One qubit and two modes with longitudinal and transverse coupling

With Pauli matrices X, Y, Z and untruncated oscillators a and b, in units of a's quantum,
H = Z + a†a + 2b†b + 0.6Z(a + a†) + 0.4X(b + b†).
Bound the ground energy E from below, by sums of squares and by constraints on the ground state's moments.

Bounds are rounded outwards (lower ones down, upper ones up). Gaps and percentages come from the printed numbers, unless stated otherwise.

H is real and commutes with Z(−1)^(b†b). A Ritz state with up to 8 quanta gives E ≤ −1.39110714, which is S ≈ 0.391 below the uncoupled level at −1.000. Dropping the squares A†A with A = 0.6Z + a and 2A†A with A = 0.2X + b leaves −0.44 + Z, so E ≥ −1.4400, a gap of 0.13 S.

Any other squares A†A may be dropped too, if what remains acts on the qubit alone. Letting A combine a, a†, b, b† and qubit operators of the same symmetry gives −1.4009, closing 80% of that gap. Further terms in A, the best pair first, with the runners-up in brackets:
iYa and iYa†: −1.3928, 97% closed (in their place, the pair with iYb would reach about −1.3928 and that with Xb −1.3930).
Xa and Xa†: −1.39139, 99% closed (in their place, the pair with Zb would reach about −1.39230 and that with Xb −1.39254).
Zb and Zb†: −1.391168, 99.9% closed (in their place, the pair with Za would reach about −1.391386 and that with Xb −1.391386).

Pruned and rounded, such a certificate is H = R + Σ Qᵢⱼvᵢ†vⱼ, with Q positive semidefinite and given by its lower triangle:
v = (a),
Q = [0.001].
v = (X, iY, b, b†, iYa, iYa†),
Q = [0.881; −0.5, 0.494; 0.282, −0.08, 1.982; 0.118, −0.08, 0, 0.018; −0.588, −0.005, 0, −0.064, 0.996; −0.012, 0.005, −0.064, 0, 0, 0.003].
Expanding reproduces H's terms with oscillators, here up to adjoints:
Za: 0.588 + 0.012 = 0.6
Xb: 0.282 + 0.118 = 0.4
a†a: 0.001 + 0.996 + 0.003 = 1
b†b: 1.982 + 0.018 = 2
a: −0.005 + 0.005 = 0
iYb: 0.08 − 0.08 = 0
iYab: 0.064 − 0.064 = 0
What remains is R = −1.396, so E ≥ −1.396. This short version closes 90% of the first gap.

Allowing every A that is linear in the oscillators is the same as minimizing ⟨H⟩ over moments of degree 2 with all ⟨A†A⟩ ≥ 0, and gives −1.391168. An eigenstate also has ⟨[H, O]⟩ = 0, which that optimum violates. For example, with shares from unrounded bounds:
[H, Za] = −0.6 − Za − 0.8i(Yab + Yb†a) has the mean 3.4e-4. Imposed alone, it closes under 1% of what is left.
[H, Xb] = −0.4 − 2Xb + 2iYb + 1.2i(Yab + Ya†b) has the mean 5.0e-4. Imposed alone, it closes under 1% of what is left.
[H, iYb] = −0.4Z + 2Xb − 2iYb + 1.2(Xab + Xa†b) − 0.8(Zb² + Zb†b) has the mean −3.8e-4. Imposed alone, it closes under 1% of what is left.
A ground state has ⟨O†[H, O]⟩ ≥ 0 as well, since O cannot lower its energy. The cases that limit the fourth moments are
O = a²: ⟨1.2Za†²a + 2a†²a²⟩ ≤ 0.
O = ab: ⟨0.4Xa†b†a + 0.6Za†b†b + 3a†b†ab⟩ ≤ 0.
O = b²: ⟨0.8Xb†²b + 4b†²b²⟩ ≤ 0.

In the table O runs over the products whose commutator fits the degree, and ⟨Oᵢ†[H, Oⱼ]⟩ is a positive matrix.
constraints | moments | lower bound | gap/S | time
degree 2: squares | 17 | −1.391168 | 1.6e-4 | 10 ms
and [H, O] | 17 | −1.391166 | 1.5e-4 | 10 ms
and O†[H, O] | 17 | −1.391166 | 1.5e-4 | 20 ms
degree 4: squares alone | 75 | −1.391168 | 1.6e-4 | 30 ms
and O†[H, O] for O = a², ab, b² | 75 | −1.3911083 | 3.0e-6 | 40 ms
and [H, O] | 75 | −1.39110779 | 1.7e-6 | 50 ms
and O†[H, O] | 75 | −1.39110716* | 5.1e-8 | 40 ms
*Proved, but the solver was too inaccurate to tell whether these constraints give more.
Squares of degree 4 alone gain nothing, as their quartic terms cannot cancel. The solver's residuals are bounded with the ground state's ‖aᵏψ‖ ≤ 0.6ᵏ and ‖bᵏψ‖ ≤ 0.2ᵏ, which follow from taking those powers for O. Maximizing ⟨H⟩ under the last row's constraints gives E ≤ −1.3911071 with no trial state.

With ⟨H⟩ held below the Ritz bound, the sixth row encloses these moments of the equal mixture of ground states:
moment | first row's optimum (uncertified) | proved
⟨Z⟩ | −0.987 | [−0.9875, −0.9874]
⟨Za⟩ | −0.588 | [−0.5876, −0.5875]
⟨Xb⟩ | −0.079 | [−0.0787, −0.0786]
⟨a²⟩ | 0.353 | [0.3525, 0.3526]
⟨a†a⟩ | 0.351 | [0.3512, 0.3513]
⟨b†b⟩ | 0.007 | [0.0065, 0.0066]